Bounds on the magnetization curve of the spin-1/2 Heisenberg antiferromagnet on a 1/7-depleted simple cubic lattice, J = (1, 1/2, 1/3)

Spins 1/2 sit on an infinite simple cubic lattice with 1/7 of its sites removed. Its 3D cell has six sites (A1 to A6), and A6(−1,0,0) is A6 shifted by (−1,0,0) cells. Each cell's 15 bonds form three symmetry classes:
class 1, J₁ = 1: A1–A2, A1–A6, A2–A6(−1,0,0), A3–A4(1,0,1), A3–A5, A4–A5(0,0,−1) (making chains)
class 2, J₂ = 1/2: A1–A3, A1–A4(0,−1,0), A2–A4, A2–A5, A3–A6(0,0,1), A5–A6(0,1,1) (making hexagons)
class 3, J₃ = 1/3: A1–A5(−1,−1,−1), A2–A3(−1,0,0), A4–A6 (making dimers)
H = Σ J Sᵢ·Sⱼ − h Σ Sᶻᵢ counts each bond once, with ħ = 1. Bound the ground-state energy per site e at every h ≥ 0, and the field h* at which all spins become polarized.

Decimal bounds and ranges are rounded outwards (lower ends down, upper ends up). Gaps and the trial energy's size come from the rounded bounds.

Let c₁, c₂, c₃ be the mean of ⟨S·S⟩ over each class, and m that of ⟨Sᶻ⟩. Then e = c₁ + (1/2)c₂ + (1/6)c₃ − hm. A piece with total spin T has Tᶻ ≤ T, so any rising line under its levels, plotted against T, is an operator inequality in Tᶻ. Averaged over the piece's symmetry copies, it holds for these means in any state. S₁, S₂, … are a piece's spins as listed, and a sum of spins shares its letter with its quantum number.

The bond A1–A2 has levels −3/4, 1/4 at T = 0, 1, so c₁ ≥ max[−3/4, 2m − 3/4].
The bond A1–A3 likewise gives c₂ ≥ max[−3/4, 2m − 3/4].
The bond A1–A5(−1,−1,−1) likewise gives c₃ ≥ max[−3/4, 2m − 3/4].
(a) On the five-arm star {A1, A2, A3, A6, A4(0,−1,0), A5(−1,−1,−1)}, K = S₂+…+S₆ and T = S₁+K give S₁·K = (1/2)T(T+1) − (1/2)K(K+1) − 3/8. Its lowest level for each T is −3/4, −5/4, −7/4, 5/4 at T = 0, 1, 2, 3, and Tᶻ averages to 6m. So
  2c₁ + 2c₂ + c₃ ≥ max[−7/4, 18m − 31/4].
(b) On the three-arm star {A1, A2, A3, A6}, K = S₂+S₃+S₄ and T = S₁+K give S₁·K = (1/2)T(T+1) − (1/2)K(K+1) − 3/8. Its lowest level for each T is −3/4, −5/4, 3/4 at T = 0, 1, 2, and Tᶻ averages to 4m. So
  2c₁ + c₂ ≥ max[−5/4, 8m − 13/4].
(c) On the square {A1, A5, A2, A3} (opposite corners first), K = S₁+S₂, L = S₃+S₄ and T = K+L give K·L = (1/2)T(T+1) − (1/2)L(L+1) − (1/2)K(K+1). Its lowest level for each T is −2, −1, 1 at T = 0, 1, 2, and Tᶻ averages to 4m. So
  2c₁ + 2c₂ ≥ max[−2, 4m − 2, 8m − 3].

Minimizing e under these, with c₁ ≤ 1/4, c₂ ≤ 1/4, c₃ ≤ 1/4 and |m| ≤ 1/2, gives a broken line:
h | optimal c₁, c₂, c₃ | optimal m | e ≥
0 to 2/3 | −3/4, 1/4, −3/4 | 0 | −3/4
2/3 to 4/3 | −1/2, −1/4, −1/4 | 1/8 | −2/3 − (1/8)h
4/3 to 7/3 | −5/12, −1/4, −5/12 | 1/6 | −11/18 − (1/6)h
7/3 to 10/3 | −1/4, −1/4, −1/4 | 1/4 | −5/12 − (1/4)h
above 10/3 | 1/4, 1/4, 1/4 | 1/2 | 5/12 − (1/2)h
As e is concave in h, and its slope is at least −1/2, only the corners need proof, each by a positive combination of the inequalities:
  h = 0: e = (1/3)c₁ + (1/6)(2c₁ + 2c₂ + c₃) + (1/6)(2c₁ + c₂) ≥ −1/4 − 7/24 − 5/24 = −3/4
  h = 2/3: e = (1/3)(c₁ − 2m) + (1/6)(2c₁ + 2c₂ + c₃) + (1/6)(2c₁ + c₂) ≥ −1/4 − 7/24 − 5/24 = −3/4
  h = 4/3: e = (1/2)(c₁ − 2m) + (1/6)(2c₁ + 2c₂ + c₃) + (1/6)(c₁ + c₂ − 2m) ≥ −3/8 − 7/24 − 1/6 = −5/6
  h = 7/3: e = (1/2)(c₁ − 2m) + (1/6)(c₃ − 2m) + (1/2)(c₁ + c₂ − 2m) ≥ −3/8 − 1/8 − 1/2 = −1
  h = 10/3: e = (c₁ − 2m) + (1/2)(c₂ − 2m) + (1/6)(c₃ − 2m) ≥ −3/4 − 3/8 − 1/8 = −5/4

Trial states give upper bounds. In the cone state the spins have azimuth 0° at A1, 180° at A2, 180° at A3, 0° at A4, 0° at A5, 180° at A6, advancing by 180°, 180° and 180° per cell along the axes, and one polar angle θ. So e ≤ −(5/12) sin²θ + (5/12) cos²θ − (1/2)h cos θ, which is least at cos θ = (3/10)h, up to 1.
State 1 has all spins up: c₁ = 1/4, c₂ = 1/4, c₃ = 1/4 and m = 1/2, so e ≤ 5/12 − (1/2)h.

The pieces are added one at a time below. Gaps are relative to 0.416, the size of the trial energy at h = 0. The last column is what the inequalities allow once e is at most the trial energy, before that is rounded.
h | e ≥ from bonds | with (a) | with (b) | with (c) | e ≤ | gap | m over its saturated value
0 | −1.250 | −0.834 | −0.750 | −0.750 | −0.416 (cone) | 80% | ≤ 0.50
0.5 | −1.250 | −0.834 | −0.750 | −0.750 | −0.435 (cone) | 76% | ≤ 0.58
1 | −1.250 | −0.834 | −0.806 | −0.792 | −0.491 (cone) | 72% | ≤ 0.65
1.5 | −1.250 | −0.896 | −0.889 | −0.862 | −0.585 (cone) | 67% | ≤ 0.73
2 | −1.250 | −0.984 | −0.984 | −0.945 | −0.716 (cone) | 55% | ≤ 0.80
2.5 | −1.250 | −1.084 | −1.084 | −1.042 | −0.885 (cone) | 38% | 0.14 to 0.88
3 | −1.250 | −1.184 | −1.184 | −1.167 | −1.091 (cone) | 18% | 0.31 to 0.95

Above h = 10/3 the lower bound equals the polarized state's energy, so h* ≤ 10/3 < 3.334. The cone is lower than that state up to h = 10/3. So h* = 10/3 exactly.